Ground state of 25 particles with the inverse-cube repulsion 1/r³ on a hemisphere

25 identical classical particles lie on the part z ≥ 0 of the sphere ρ² + z² = 1 (ρ is the distance from the z axis). Each of the 300 pairs adds v = 1/r³, with r the straight-line distance. Enclose the lowest energy E₀ over all configurations.

Bounds, including the cost of any other n, are rounded outwards (lower ones down, upper ones up). Gaps come from the printed bounds, and shares of the gap are rounded so that they add up.

The tangent in r² at r = 1.44 gives v ≥ 0.83724 − 0.24226r² (rounded outwards). All points lie in a ball of squared radius 1, so Σ_pairs r² ≤ 625, and E₀ ≥ 99. A regular 25-gon at ρ = 1 has the distances 0.251, 0.497, 0.736, 0.964, 1.176, 1.369, 1.541, 1.689, 1.81, 1.902, 1.965, 1.996. Unrounded, they give v = 63.5, 8.13, 2.51, 1.12, 0.616, 0.390, 0.273, 0.208, 0.169, 0.145, 0.132, 0.126, so E₀ ≤ 1933.

The best of 600 numerical descents (point group Cs), with its particles grouped by place on the meridian, and with distances and energies from the unrounded positions:
particles | ρ | z | azimuths φ (°) | nearest r | Σv within
4 | 0.411 | 0.912 | 60 150 240 330 | 0.579 | 23.96
9 | 0.82 to 0.85 | 0.52 to 0.58 | 5 45 85 125 165 205 245 285 325 | 0.55 to 0.57 | 59.83
12 | 1 | 0 | 0 30 60 90 120 150 180 210 240 270 300 330 | 0.51 to 0.52 | 107.53
Pairs between rows add 65.09 (1 with 2), 20.20 (1 with 3), 120.66 (2 with 3). The total, verified and rounded up, gives E₀ ≤ 397.27.

Let K(x, x′) = Σ_m K_m(s, s′) cos m(φ − φ′), s being the place on the meridian. If each K_m is a positive semidefinite form in a few functions of s, then Σ_ij K, with i = j included, is a sum of squares. Subtracting it and sharing the one-body terms among the pairs gives E₀ ≥ 300 min [v − 2K(x, x′) + W(x) + W(x′)] with W = −K(x, x)/24. With functions adapted to the trial configuration above, a semidefinite program picks K at sampled positions, and the minimum is then bounded rigorously on small cells that cover all positions. Its dual, the relaxed optimum, is a pair distribution that no configuration need have. The table gives its (uncertified) particle count and mean z in zones cut midway between the rows above. Gaps are relative to 25a|v′(a)| = 448, with a = 0.551 the median nearest distance.
functions for m = 0, 1, … | relaxed optimum | lower bound | gap | seconds
4 2 2 1 | 5.48 at 0.83, 1.11 at 0.57, 18.41 at 0.02 | 226 | 38% | 5.4
5 3 3 2 2 1 1 | 1.97 at 0.93, 8.42 at 0.66, 14.61 at 0.01 | 324.6 | 16% | 6.2
7 5 5 4 3 3 2 2 1 | 3.78 at 0.91, 8.65 at 0.56, 12.57 at ≈0 | 384.3 | 2.9% | 6.5
9 7 7 6 6 5 5 4 3 3 2 2 1 1 | 4.22 at 0.9, 8.99 at 0.54, 11.79 at ≈0 | 395.77 | 0.33% | 11
12 10 10 9 8 8 7 7 6 6 5 4 4 3 3 2 2 1 1 | 4.15 at 0.91, 8.98 at 0.54, 11.87 at ≈0 | 396.34 | 0.21% | 27

A harmonic costs nothing on a thin ring where its own sum vanishes. On the trial's largest row, the unrounded angles give Σ_ij cos m(φ − φ′) = 3×10⁻⁵, 1×10⁻⁵, 0.01, 0.002, 0.002, 7×10⁻⁵, 0.004, 0.01, 0.05, 0.0004, 0.004, 143.76, 0.005, 0.0006 for m = 1 to 14. Of the best kernel's gap of 0.93 (with shares from unrounded values), 28% is the trial's Σ_ij K, led by m = 9 (11%), m = 12 (5%) and m = 4 (4%). Passing from sampled positions to whole cells loses 55%, and the rest is pairs above the minimum.

The number n of particles with z > cos(13π/32) ≈ 0.29 is 13 in the trial and 13.13 in the best kernel's relaxed optimum. Once n is fixed, pairs with two, one or no particles there can have separate minima. For n = 13 a new kernel gives 78 × 1.23375 + 156 × 1.33591 + 66 × 1.39306 ≥ 396.57. One more kernel is made for n = 0 to 12 together and one for n = 14 to 25 together (66 s in all), and each n takes the best bound from any kernel, the earlier ones included:
n | E, at least
0 to 10 | 415.69
11 | 409.05
12 | 402.05
13 | 396.57
14 | 398.93
15 | 404.03
16 to 25 | 408.73
Every ground state thus has n = 13, and any other n costs at least 1.6 more. In all, 396.57 ≤ E₀ ≤ 397.27, a gap of 0.16% against the tangent's 67%.